Ground-state phase diagram of the hard-core lattice gas on the triangular bilayer

The infinite triangular bilayer consists of the integer points (x, y, z) with z = 0 or 1, with metric R² = x² + xy + y² + z². Each site has an occupation n = 0 or 1, and H = Σ V nᵢnⱼ − Σ μ nᵢ, counting each pair once, with couplings labelled by symmetry class. No two particles may form a pair of class 1.

class | R² | example | pairs per site
1 | 1 | (0,0,0) to (1,0,0), Δz = 0 | 3
1′ | 1 | (0,0,0) to (0,0,1), Δz = ±1 | 1/2
2 | 2 | (0,0,0) to (1,0,1) | 3
4 | 4 | (0,0,0) to (2,0,0), Δz = 0 | 3

Bound the ground-state energy per site, E₀, for all real V₁′, V₂, V₄ and μ.

With spatial averages θ = ⟨n⟩ and P = ⟨nᵢnⱼ⟩, the energy per site is E = −μθ + (1/2)V₁′P₁′ + 3V₂P₂ + 3V₄P₄. An inequality that holds in every state of a small cluster can be averaged over all the cluster's symmetry images. That makes it a linear constraint on these moments in any configuration, periodic or not. Below, a, b, c, … are the values on a cluster's sites, in order, and brackets give the classes of their pairs.

On the pair a (0,0,0), b (2,0,0) [in class 4], L₁ = ⟨b(1−a)⟩ = θ − P₄ ≥ 0.
On the tetrahedron a (0,0,0), b (1,0,0), c (0,1,0), d (0,0,1) [ab, ac, bc excluded; ad in class 1′; bd, cd in 2], the integer N = a+b+c−d has ⟨N⟩ = 2θ and ⟨N²⟩ = 4θ − 2P₁′ − 4P₂, so N(N−1) ≥ 0 gives L₂ = θ − P₁′ − 2P₂ ≥ 0.
On a (0,0,0), b (1,0,0), c (2,0,0), d (0,1,0), e (1,1,0), f (0,2,0) [ab, ad, bc, bd, be, ce, de, df, ef excluded; ae, bf, cd in a further class 3, with R² = 3; ac, af, cf in 4], N = b+c+d+2e+f−a has ⟨N⟩ = 5θ and ⟨N²⟩ = 9θ − 2P₄, so (N−1)(N−2) ≥ 0 gives L₃ = 1 − 3θ − P₄ ≥ 0.
On a (0,0,0), b (1,0,0), c (0,1,0), d (0,0,1), e (1,0,1), f (0,1,1) [ab, ac, bc, de, df, ef excluded; ad, be, cf in 1′; ae, af, bd, bf, cd, ce in 2], N = a+b+c+d+e+f has ⟨N⟩ = 6θ and ⟨N²⟩ = 6θ + 6P₁′ + 12P₂, so (N−1)(N−2) ≥ 0 gives L₄ = 1 − 6θ + 3P₁′ + 6P₂ ≥ 0.
On a (0,0,0), b (1,0,0), c (2,0,0), d (0,1,0), e (1,1,0), f (1,0,1), g (0,1,1), add these lines, whose means follow the arrows:
  a + f + g → 3θ
  −(bf + dg) → −2P₁′
  −(af + ag + bg + df + ef + eg) → −6P₂
  −ac → −P₄
Over 27 allowed states the least sum is 0, so L₅ = 3θ − 2P₁′ − 6P₂ − P₄ ≥ 0.
On a (0,0,0), b (1,0,0), c (−1,1,0), d (0,1,0), e (1,1,0), f (0,0,1), g (1,0,1), k (0,1,1), add:
  −2(a + b + d + f + g + k) → −12θ
  2(af + bg + dk) → 6P₁′
  2(ag + ak + bf + bk + cf + df + dg + eg) + ck + ek → 18P₂
  −2ce → −2P₄
Over 36 allowed states the least sum is −2, so L₆ = 1 − 6θ + 3P₁′ + 9P₂ − P₄ ≥ 0.
On a (0,0,0), b (1,0,0), c (2,0,0), d (0,1,0), e (1,1,0), f (0,0,1), g (1,0,1), k (2,0,1), l (0,1,1), m (1,1,1), add:
  −2(b + d + e + g + l + m) → −12θ
  2(bg + dl + em) + af + ck → 8P₁′
  2(al + bl + bm + cm + df + dg + dm + eg + ek + el) + ag + bf + bk + cg → 24P₂
  −2(ac + fk) → −4P₄
Over 81 allowed states the least sum is −2, so L₇ = 1 − 6θ + 4P₁′ + 12P₂ − 2P₄ ≥ 0.

These, with the obvious P₁′ ≥ 0, P₂ ≥ 0 and P₄ ≥ 0, enclose a polytope with 7 vertices. As E is linear, its least value at a vertex bounds E₀ from below.

vertex | k with Lₖ = 0 | θ | P₁′ | P₂ | P₄ | E
I | 1, 2, 5 | 0 | 0 | 0 | 0 | 0
II | 2, 3, 4, 6 | 1/3 | 1/3 | 0 | 0 | (V₁′ − 2μ)/6
III | 2, 3, 4, 5 | 1/3 | 0 | 1/6 | 0 | (3V₂ − 2μ)/6
IV | 4, 6, 7 | 1/6 | 0 | 0 | 0 | −μ/6
V | 1, 2, 3, 5, 6, 7 | 1/4 | 1/4 | 0 | 1/4 | (V₁′ + 6V₄ − 2μ)/8
VI | 1, 3, 4, 5, 6, 7 | 1/4 | 0 | 1/12 | 1/4 | (V₂ + 3V₄ − μ)/4
VII | 1, 7 | 1/8 | 0 | 0 | 1/8 | (3V₄ − μ)/8

Periodic structures realize these:
I: the empty lattice.
II: particles only where x − y ≡ 0 mod 3 (6-site cell).
III: particles only where x − y + z ≡ 0 mod 3 (6-site cell).
IV: particles only at (0,0,1), with periods (1,1,0), (−1,2,0) (6-site cell).
V: particles only at (0,0,0), (0,0,1), with periods (2,0,0), (0,2,0) (8-site cell).
VI: particles only at (0,0,0), (1,0,1), with periods (2,0,0), (0,2,0) (8-site cell).
VII: particles only at (0,0,0), with periods (2,0,0), (0,2,0) (8-site cell).

As all 7 are realized, the bound is always exact. A realized vertex is a ground state wherever no adjacent vertex (in brackets) is lower, for example:
V: 2μ ≥ V₁′ + 6V₄ (I), V₁′ ≥ 18V₄ + 2μ (II), 12V₂ ≥ 3V₁′ + 18V₄ + 2μ (III), 2μ ≥ 3V₁′ + 18V₄ (IV), 2V₂ ≥ V₁′ (VI), μ ≥ V₁′ + 3V₄ (VII).
VI: μ ≥ V₂ + 3V₄ (I), 2V₁′ ≥ 3V₂ + 9V₄ + μ (II), 3V₂ ≥ 9V₄ + μ (III), μ ≥ 3V₂ + 9V₄ (IV), V₁′ ≥ 2V₂ (V), μ ≥ 2V₂ + 3V₄ (VII).
VII: μ ≥ 3V₄ (I), 9V₄ + μ ≤ 0 (IV), V₁′ + 3V₄ ≥ μ (V), 2V₂ + 3V₄ ≥ μ (VI).

The last table starts from the box in which each moment has its own range, and admits the Lₖ by cluster size. It counts the region's vertices and those that a structure realizes. The searches whose results were kept took 0.1 s, with candidate clusters and inequalities already listed.

inequalities | vertices | realized | relative volume
none | 16 | 1 | 4740
up to 2 sites | 12 | 1 | 2370
up to 4 sites | 7 | 1 | 296
up to 6 sites | 9 | 6 | 1.28
up to 7 sites | 8 | 6 | 1.10
up to 8 sites | 7 | 6 | 1.01
up to 10 sites | 7 | 7 | 1.00